Classical spins with compass and Dzyaloshinskii–Moriya terms on the simple cubic lattice, with J₁, K₁, D₁ and J₃

The infinite simple cubic lattice consists of the integer points (x, y, z), with metric R² = x² + y² + z². Each site has a classical unit vector S in three dimensions, and each pair of class 1 has the energy J₁ S·S′ + K₁(n·S)(n·S′) + D₁ n·(S×S′) and each pair of class 3 has the energy J₃ S·S′. For the separation (x, y, z) from S to S′, n is the shortest integer vector along it.

class | R² | example | pairs per site
1 | 1 | (0,0,0) to (1,0,0) | 3
3 | 3 | (0,0,0) to (1,1,1) | 4

Bound the ground-state energy per site, E₀, for (J₁, K₁, D₁, J₃) = (3, 1, 6, −2), (1, −2, 5, −2), (3, −1, 2, 1) and (1, −4, −2, 2).

Decimal bounds are rounded outwards (lower ones down, upper ones up). Gaps come from the printed bounds.

The Luttinger–Tisza method relaxes |S| = 1 on every site to ⟨|S|²⟩ = 1 on average. The energy is then a quadratic form in Fourier modes, so E₀ ≥ min λ(k), where λ is the lowest eigenvalue of Λ = ½ Σ M e^(ik·r), summed over the separations r, with M the matrix of a bond S·MS′. Here k·r = ux + vy + wz. The nonzero upper entries are
Λ(x,x) = J₁(cos u + cos v + cos w) + K₁ cos u + 4J₃ cos u cos v cos w
Λ(x,y) = D₁ i sin w
Λ(x,z) = −D₁ i sin v
Λ(y,y) = J₁(cos u + cos v + cos w) + K₁ cos v + 4J₃ cos u cos v cos w
Λ(y,z) = D₁ i sin u
Λ(z,z) = J₁(cos u + cos v + cos w) + K₁ cos w + 4J₃ cos u cos v cos w

Symmetric points of the zone, with some exact eigenvalues, are:
k₁ = (0°, 0°, 0°): 3J₁ + K₁ + 4J₃ (×3)
k₂ = (180°, 0°, 0°): J₁ − K₁ − 4J₃, J₁ + K₁ − 4J₃ (×2)
k₃ = (180°, 180°, 0°): 4J₃ − J₁ − K₁ (×2), K₁ + 4J₃ − J₁
k₄ = (180°, 180°, 180°): −3J₁ − K₁ − 4J₃ (×3)

For (3, 1, 6, −2), the largest singular value of M is √45 in class 1 and 2 in class 3, so term by term E₀ ≥ −3·√45 − 4·2 ≥ −28.13.
In floating point, λ = 2, 10, −12, −2 at the symmetric points. The least found is −14.8102, at k = (180°, 180°, 50.2°). A grid of N steps along each reciprocal period misses at most B(2π/N)²/8, where B sums bounds on Λ's second derivatives in those phases. With B = 51, the grids N = 8, 64, 8192 (refined only where needed, in interval arithmetic) have the least λ = −14.7782, −14.8100, −14.8102, and so prove E₀ ≥ −18.8, −14.872, −14.8103, in 0.7 s.
Coplanar spins, optimized in the 8-site cell with periods (1,1,0), (1,−1,0), (1,0,4) (directions not listed), have energies per site, coupling by coupling, of (−3.87868, −1, −4.24264, −5.65685) and E ≤ −14.7781. Coplanar spins at azimuth k·r on the site at r, with k = (180°, 180°, −50.2°), all at polar angle 90° (as whenever none is given), turning right-handedly about (0,0,1) and averaged over a common phase, have energies (−4.07967, −1, −4.60970, −5.12088) and E ≤ −14.8102. So −14.8103 ≤ E₀ ≤ −14.8102. Relative to the size of the upper bound, the gaps were 90% (terms) and 0.00068% (Luttinger–Tisza, all from the grid and rounding).

For (1, −2, 5, −2), the largest singular value of M is √26 in class 1 and 2 in class 3, so term by term E₀ ≥ −3·√26 − 4·2 ≥ −23.30.
Here λ = −7, 7, −11, 7 at the symmetric points. The least found is −11.1189, at k = (163.4°, 163.4°, 0°). With B = 42, the grids N = 8, 64, 8192 have the least λ = −11, −11.1188, −11.1189, and so prove E₀ ≥ −14.3, −11.170, −11.1190, in 1 s. The eigenvector there is elliptical, with axis ratio 0.42.
Collinear spins with periods (1,0,0), (0,1,1), (0,1,−1), pointing along [1,0,0] at (0,0,0); [−1,0,0] at (0,1,0), have energies (−1, −2, 0, −8) and E = −11. So −11.1190 ≤ E₀ ≤ −11. The gaps were 112% (terms) and 1.1% (Luttinger–Tisza).

For (3, −1, 2, 1), the largest singular value of M is √13 in class 1 and 1 in class 3, so term by term E₀ ≥ −3·√13 − 4·1 ≥ −14.82.
Here λ = 12, −2, 0, −12 at the symmetric points. The least found is −12.3004, at k = (170°, 170°, 170°). With B = 27, the grids N = 8, 64, 8192 have the least λ = −12, −12.2980, −12.3004, and so prove E₀ ≥ −14.1, −12.331, −12.3005, in 0.8 s.
Collinear spins with periods (1,1,0), (1,0,1), (0,1,1), pointing along [0,0,1] at (0,0,0); [0,0,−1] at (1,0,0), have energies (−9, 1, 0, −4) and E = −12. Coplanar spins with k = (−170°, 170°, 170°), turning right-handedly about (1,−1,−1) and averaged over a common phase, have energies (−8.8633, 0.9848, −0.6015, −3.8204) and E ≤ −12.3004. So −12.3005 ≤ E₀ ≤ −12.3004. The gaps were 20% (terms) and 0.00081% (Luttinger–Tisza, all from the grid and rounding).

For (1, −4, −2, 2), the largest singular value of M is 3 in class 1 and 2 in class 3, so term by term E₀ ≥ −3·3 − 4·2 = −17.
Here λ = 7, −11, 3, −7 at the symmetric points. The least found is −11.2195, at k = (167.5°, 0°, 0°). With B = 33, the grids N = 8, 64, 8192 have the least λ = −11, −11.21725, −11.2195, and so prove E₀ ≥ −13.6, −11.258, −11.2196, in 0.3 s.
Collinear spins with periods (1,0,0), (0,1,0), (0,0,2), pointing along [0,−1,0] at (0,0,0); [0,1,0] at (0,0,1), have energies (1, −4, 0, −8) and E = −11. Coplanar spins with k = (167.5°, 0°, 0°), turning right-handedly about (1,0,0) and averaged over a common phase, have energies (1.02370, −4, −0.43288, −7.81037) and E ≤ −11.2195. So −11.2196 ≤ E₀ ≤ −11.2195. The gaps were 52% (terms) and 0.00089% (Luttinger–Tisza, all from the grid and rounding).